An angle-dependent inverse-square term in three dimensions

(a) In polar coordinates in three dimensions, let K = −∇² − 2/r + V(θ)/r² with V = 1 − (1/2) cos θ − (1/2) cos³θ (ħ²/2m = 1). Decide whether K is bounded below, and if so enclose its lowest energy E₀.
(b) As in (a), with V = 1 − cos θ − (1/2) cos³θ.
(c) As in (a), with V = 2 − 4 cos θ − (1/2) cos³θ.

Bounds are rounded outwards (lower ones down, upper ones up). Gaps and percentages come from the rounded numbers as printed.

(a) Let Λ be the lowest level of the angular operator H = L² + V. The radial problem has Λ/r², so by Hardy's inequality K is bounded below if Λ > −1/4, and not if Λ < −1/4. The ground state of H has no node, so work among functions of θ alone. The angular Laplacian is Δψ = ψ″ + ψ′ cot θ, with weight sin θ. With c = cos θ ∈ [−1, 1], V = −c³/2 − c/2 + 1.

For real W(θ), integrating ‖ψ′ + Wψ‖² by parts gives H = A†A + U, with A = d/dθ + W and U = V + div W − W², where div W = W′ + W cot θ. As A†A ≥ 0, Λ ≥ inf U, and a number lies under U if the difference can be written with no negative term. With W = (bc² + a) sin θ, U = b²c⁶ + (2ab − b²)c⁴ + (4b − 1/2)c³ + (a² − 2ab)c² + (2a − 2b − 1/2)c + 1 − a², and inf U is largest near a = 0.346 and b = 0.0971. For W = (c²/10 + 7/20) sin θ,
  div W = 2c³/5 + c/2 and W² = −c⁶/100 − 3c⁴/50 − 21c²/400 + 49/400
  U = c⁶/100 + 3c⁴/50 − c³/10 + 21c²/400 + 351/400
  U − 351/400 = c⁶/100 + 3c⁴/50 − c³/10 + 21c²/400 = (1/21)c²(c − 21/20)² + c⁶/100 + 13c⁴/1050 ≥ 0
so Λ ≥ 351/400 = 0.8775.

Take ψ = 1 + 3c/8 + c²/16, so that ψ′ = (−c/8 − 3/8) sin θ. Averaging over the normalized measure, ⟨cⁿ⁺²⟩/⟨cⁿ⟩ = (n + 1)/(n + 3) and odd moments vanish, so ⟨c²⟩ = 1/3, ⟨c⁴⟩ = 1/5 and ⟨c⁶⟩ = 1/7. Then
  norm = ⟨c⁴/256 + 3c³/64 + 17c²/64 + 3c/4 + 1⟩ = 1/1280 + 17/192 + 1 = 4183/3840
  kinetic = ⟨−c⁴/64 − 3c³/32 − c²/8 + 3c/32 + 9/64⟩ = −1/320 − 1/24 + 9/64 = 23/240
  potential = ⟨−c⁷/512 − 3c⁶/128 − 69c⁵/512 − 101c⁴/256 − 75c³/128 − 7c²/64 + c/4 + 1⟩ = −3/896 − 101/1280 − 7/192 + 1 = 23689/26880
and Λ ≤ (23/240 + 23689/26880)/(4183/3840) = 26265/29281 < 0.89700.

So K is bounded below. Its Friedrichs extension has E₀ = −4/(1 + 2√(Λ + 1/4))², which increases with Λ: E₀ ≥ −4/(1 + 2√(451/400))² > −0.40995 and E₀ ≤ −4/(1 + 2√(134341/117124))² < −0.40518.

So −0.40995 ≤ E₀ ≤ −0.40518, a gap of 1.2% of the binding energy. Numerically (uncertified) E₀ ≈ −0.405393. On the same scale the lower bound misses it by 1.1%, and the upper by 0.053%.

(b) With c = cos θ ∈ [−1, 1], V = −c³/2 − c + 1.

With W = a sin θ, U = −c³/2 + a²c² + (2a − 1)c + 1 − a², and inf U is largest near a = 0.577. For W = (7/12) sin θ,
  div W = 7c/6 and W² = 49/144 − 49c²/144
  U = −c³/2 + 49c²/144 + c/6 + 95/144
  U − 19/30 = −c³/2 + 49c²/144 + c/6 + 19/720 = (c + 1/6)²(73/144 − c/2) + (5c/432 + 319/25920) ≥ 0
so Λ ≥ 19/30 > 0.633.

Take ψ = 1 + c/2, so that ψ′ = −(1/2) sin θ. Averaging over the normalized measure, ⟨cⁿ⁺²⟩/⟨cⁿ⟩ = (n + 1)/(n + 3) and odd moments vanish, so ⟨c²⟩ = 1/3 and ⟨c⁴⟩ = 1/5. Then
  norm = ⟨c²/4 + c + 1⟩ = 1/12 + 1 = 13/12
  kinetic = ⟨−c²/4 + 1/4⟩ = −1/12 + 1/4 = 1/6
  potential = ⟨−c⁵/8 − c⁴/2 − 3c³/4 − 3c²/4 + 1⟩ = −1/10 − 1/4 + 1 = 13/20
and Λ ≤ (1/6 + 13/20)/(13/12) = 49/65 < 0.754.

So K is bounded below. Its Friedrichs extension has E₀ = −4/(1 + 2√(Λ + 1/4))², which increases with Λ: E₀ ≥ −4/(1 + 2√(53/60))² > −0.483 and E₀ ≤ −4/(1 + 2√(261/260))² < −0.443.

So −0.483 ≤ E₀ ≤ −0.443, a gap of 8.9% of the binding energy. Numerically (uncertified) E₀ ≈ −0.4475. On the same scale the lower bound misses it by 7.9%, and the upper by 1.0%.

(c) With c = cos θ ∈ [−1, 1], V = −c³/2 − 4c + 2.

With W = (bc + a) sin θ, U = b²c⁴ + (2ab − 1/2)c³ + (a² − b² + 3b)c² + (−2ab + 2a − 4)c − a² − b + 2, and inf U is largest near a = 1.40 and b = −0.132. For W = (7/5 − 2c/15) sin θ,
  div W = −2c²/5 + 14c/5 + 2/15 and W² = −4c⁴/225 + 28c³/75 − 437c²/225 − 28c/75 + 49/25
  U = 4c⁴/225 − 131c³/150 + 347c²/225 − 62c/75 + 13/75
  U − 1/30 = (1 − c)[(c − 1/2)²(151/1350 − 4c/225) + (98/135)(c − 11/28)²] ≥ 0
so Λ ≥ 1/30 > 0.033.

Take ψ = 1 + 5c/3 + c², so that ψ′ = (−2c − 5/3) sin θ. Averaging over the normalized measure, ⟨cⁿ⁺²⟩/⟨cⁿ⟩ = (n + 1)/(n + 3) and odd moments vanish, so ⟨c²⟩ = 1/3, ⟨c⁴⟩ = 1/5 and ⟨c⁶⟩ = 1/7. Then
  norm = ⟨c⁴ + 10c³/3 + 43c²/9 + 10c/3 + 1⟩ = 1/5 + 43/27 + 1 = 377/135
  kinetic = ⟨−4c⁴ − 20c³/3 + 11c²/9 + 20c/3 + 25/9⟩ = −4/5 + 11/27 + 25/9 = 322/135
  potential = ⟨−c⁷/2 − 5c⁶/3 − 115c⁵/18 − 13c⁴ − 233c³/18 − 34c²/9 + 8c/3 + 2⟩ = −5/21 − 13/5 − 34/27 + 2 = −1982/945
and Λ ≤ (322/135 − 1982/945)/(377/135) = 272/2639 < 0.104.

So K is bounded below. Its Friedrichs extension has E₀ = −4/(1 + 2√(Λ + 1/4))², which increases with Λ: E₀ ≥ −4/(1 + 2√(17/60))² > −0.939 and E₀ ≤ −4/(1 + 2√(3727/10556))² < −0.835.

So −0.939 ≤ E₀ ≤ −0.835, a gap of 12% of the binding energy. Numerically (uncertified) E₀ ≈ −0.8629. On the same scale the lower bound misses it by 8.8%, and the upper by 3.2%.